Free energy of the repulsive lattice gas on the square lattice

The infinite square lattice has a site at each integer (x,y). Bonds join sites that differ by (1,0) or (0,1). Each site holds n = 0 or 1 particles. The Boltzmann weight has a factor (1/3)^(nᵢnⱼ) for each bond and 8^nᵢ for each site. Bound κ = lim Z^(1/N), where Z sums these weights on a rectangle of N sites with free boundaries. The free energy per site is −kT ln κ.

Bounds are rounded outwards (lower ones down, upper ones up). Gaps and percentages come from the printed numbers.

Let λₙ and μₙ be the growth factors of Z per row on an open strip and on a cylinder, with rows of n sites. Building Z column by column instead uses a matrix S that is symmetric, because the weights are mirror symmetric. Rayleigh's principle for S, with half of a strip as trial vector, gives κ^(n−m) ≥ λₙ/λₘ for odd m < n, and tr Sⁿ gives κⁿ ≤ μₙ for even n (Calkin–Wilf).

Each growth factor is the top eigenvalue of a transfer matrix T. Rows equivalent under spatial symmetry form one class. Entry (i, j) sums the weights of all rows of class j that can follow one of class i.

Strip of 1, on 0, 1: 3T = [3 24; 3 8], so λ₁ = (11 + √313)/6 ≈ 4.7820.
Strip of 2, on 00, 01, 11: 27T = [27 432 576; 27 288 192; 27 144 64] maps (52, 29, 15) to (22572, 12636, 6540), so 22572/52 ≤ 27λ₂ ≤ 6540/15. Numerically, λ₂ ≈ 16.132.
Cylinder of 2, joined both ways round, on 00, 01, 11: 81T = [81 1296 576; 81 864 192; 81 432 64] maps (38, 24, 13) to (41670, 26310, 14278), so 26310/24 ≤ 81μ₂ ≤ 14278/13. Numerically, μ₂ ≈ 13.537.
Strip of 3, on 000, 001, 010, 011, 101, 111: 243T = [243 3888 1944 10368 15552 13824; 243 2592 1944 6912 5184 4608; 243 3888 648 3456 15552 4608; 243 2592 648 2304 5184 1536; 243 1296 1944 3456 1728 1536; 243 1296 648 1152 1728 512] maps (30, 16, 20, 10, 9, 5) to (421146, 226458, 280026, 139098, 124698, 70618), so 124698/9 ≤ 243λ₃ ≤ 226458/16. Numerically, λ₃ ≈ 57.554.
Cylinder of 3, on 000, 001, 011, 111: 729T = [729 17496 46656 13824; 729 13608 25920 4608; 729 9720 12096 1536; 729 5832 5184 512] maps (55, 34, 20, 11) to (1720143, 1071855, 629391, 347695), so 1720143/55 ≤ 729μ₃ ≤ 347695/11. Numerically, μ₃ ≈ 43.198.

Each eigenvalue lies between a Rayleigh quotient and the largest ratio (Tv)ᵢ/vᵢ of a positive vector (Collatz–Wielandt), and what follows uses those enclosures unrounded, or the exact values. The table skips some odd n, takes the best m, and gives the least gap so far in ln κ over the estimated entropy, Δ ≈ 0.601 per site.
n | m | κ ≥ | κ ≤ | gap/Δ | time
2 | 1 | 3.3735 | 3.6793 | 14% | <0.01 s
3 | 1 | 3.4692 | – | 9.8% | <0.01 s
4 | 3 | 3.5382 | 3.5514 | 0.62% | <0.01 s
5 | 3 | 3.5406 | – | 0.51% | <0.01 s
6 | 5 | 3.5422 | 3.5434 | 0.056% | <0.01 s
8 | 7 | 3.54233 | 3.54248 | 0.0070% | <0.01 s
10 | 9 | 3.542341 | 3.542362 | 0.00099% | 0.01 s
12 | 11 | 3.5423412 | 3.5423445 | 0.00016% | 0.04 s
14 | 13 | 3.54234123 | 3.54234179 | 2.6×10⁻⁵% | 0.2 s
16 | 15 | 3.542341235 | 3.542341332 | 4.6×10⁻⁶% | 0.8 s

Parity matters here: λ₃/λ₂ = 3.568 exceeds κ and μ₃^(1/3) = 3.509 is below κ. In ln κ, the row n = 4 lies 0.19% of Δ below the best lower bound and 0.42% above the best upper one, whereas the naive λ₄^(1/4) = 3.778 lies 11% above the upper.

Altogether 1.264787874 ≤ ln κ ≤ 1.264787902. Averaging each interaction independently, like Pauling, gives κ ≈ 9 × (115/243)² = 2.0157, whose logarithm lies 94% of Δ below the lower bound.